Temple and Schur bounds for V₅ as an edge-capped square

All 5 sites are V⁴⁺ (s = 1/2). H = Σ J Sᵢ·Sⱼ over 6 bonds (model values, cm⁻¹):
J = 120 on 1–5, 2–5
J = 90 on 3–4
J = 20 on 1–2, 1–4
J = 16 on 2–3
Bound E(S), the lowest energy of total spin S, and find the ground state's spin.

Bounds are rounded outwards (lower ones down, upper ones up), and the squared elements w and the terms of Schur's sum are rounded up. Errors and differences come from the printed numbers.

With S(…) summing spins, H is H₀ = 20 S₁·S₂ + 120 S(1,2)·S₅ + 90 S₃·S₄ plus V = 20 S₁·S₄ + 16 S₂·S₃. If S(1,2), S(1,2,5) and S(3,4) have spins a, b and c, H₀ has Kambe's levels ε = −50 a(a+1) + 60 b(b+1) + 45 c(c+1) − 127.5. Piece by piece,
  20 S₁·S₄ ≥ −20×(1/2)×(1/2 + 1) = −15
  16 S₂·S₃ ≥ −16×(1/2)×(1/2 + 1) = −12
So V ≥ −15 − 12 = −27.

By Weyl, a sector's nth level is at least its nth ε − 27; ρ is this bound for n = 2. Its first Kambe state has ⟨H⟩ = η ≥ E, where each bond of V adds J × projection factors × the dot product of the groups it joins. V's squared elements w to other states follow from 6j symbols, and only nonzero ones are listed. Temple gives E ≥ η − Σw/(ρ − η) if η < ρ. The Schur complement gives E ≥ L if L < ρ and Σ w/(ε − 27 − L) ≤ η − L.

S = 1/2, 5 multiplets: (a, b, c) = (1, 1/2, 0) at ε = −182.5, (1, 1/2, 1) at −92.5, (0, 1/2, 0) at −82.5, (0, 1/2, 1) at 7.5, …
  η = −182.5 + 0 + 0 = −182.5, and ρ = −119.5.
  To (1, 1/2, 1) at −92.5: w = (20 − 16)²×1/12 < 1.334
  To (0, 1/2, 1) at 7.5: w = (20 + 16)²×1/16 = 81
  To (1, 3/2, 1) at 87.5: w = (20 − 16)²×1/24 < 0.6667
  Temple: E ≥ −182.5 − 83.0007/63 ≥ −183.818.
  Schur: L = −183.02 works, as 1.334/63.52 + 81/163.52 + 0.6667/243.52 ≤ 0.0211 + 0.4954 + 0.0028 = 0.5193 ≤ 0.52.

S = 3/2, 4 multiplets: (a, b, c) = (1, 1/2, 1) at ε = −92.5, (1, 3/2, 0) at −2.5, (0, 1/2, 1) at 7.5, (1, 3/2, 1) at 87.5.
  η = −92.5 + 20×(2/3)×(1/2)×(1/2) + 16×(2/3)×(1/2)×(1/2) = −86.5, and ρ = −29.5.
  To (1, 3/2, 0) at −2.5: w = (20 − 16)²×1/48 < 0.3334
  To (0, 1/2, 1) at 7.5: w = (20 − 16)²×1/48 < 0.3334
  To (1, 3/2, 1) at 87.5: w = (20 + 16)²×5/144 = 45
  Temple: E ≥ −86.5 − 45.6668/57 ≥ −87.302.
  Schur: L = −86.817 works, as 0.3334/57.317 + 0.3334/67.317 + 45/147.317 ≤ 0.0059 + 0.005 + 0.3055 = 0.3164 ≤ 0.317.

Diagonalization certifies −182.94650 ≤ E(1/2) ≤ −182.94649. Errors from that upper end, relative to η − E ≈ −182.5 + 182.94649 = 0.44649, with Schur and Ritz keeping the lowest Kambe states exactly:
  Weyl: ≥ −209.5 (5947%)
  Temple: ≥ −183.818 (195%)
  1 state: ≥ −183.02 (16%), ≤ −182.5 (100%)
  2 states: ≥ −183.017 (16%), ≤ −182.517 (96.2%)
  3 states: ≥ −183.017 (16%), ≤ −182.517 (96.2%)
  4 states: ≥ −182.94662 (0.029%), ≤ −182.9441 (0.54%)

For other spins Weyl gives E(5/2) ≥ 60.5 from (1, 3/2, 1). So S = 1/2 is lowest, by between −86.817 + 182.94649 = 96.12949 and −86.5 + 182.9465 = 96.4465 cm⁻¹.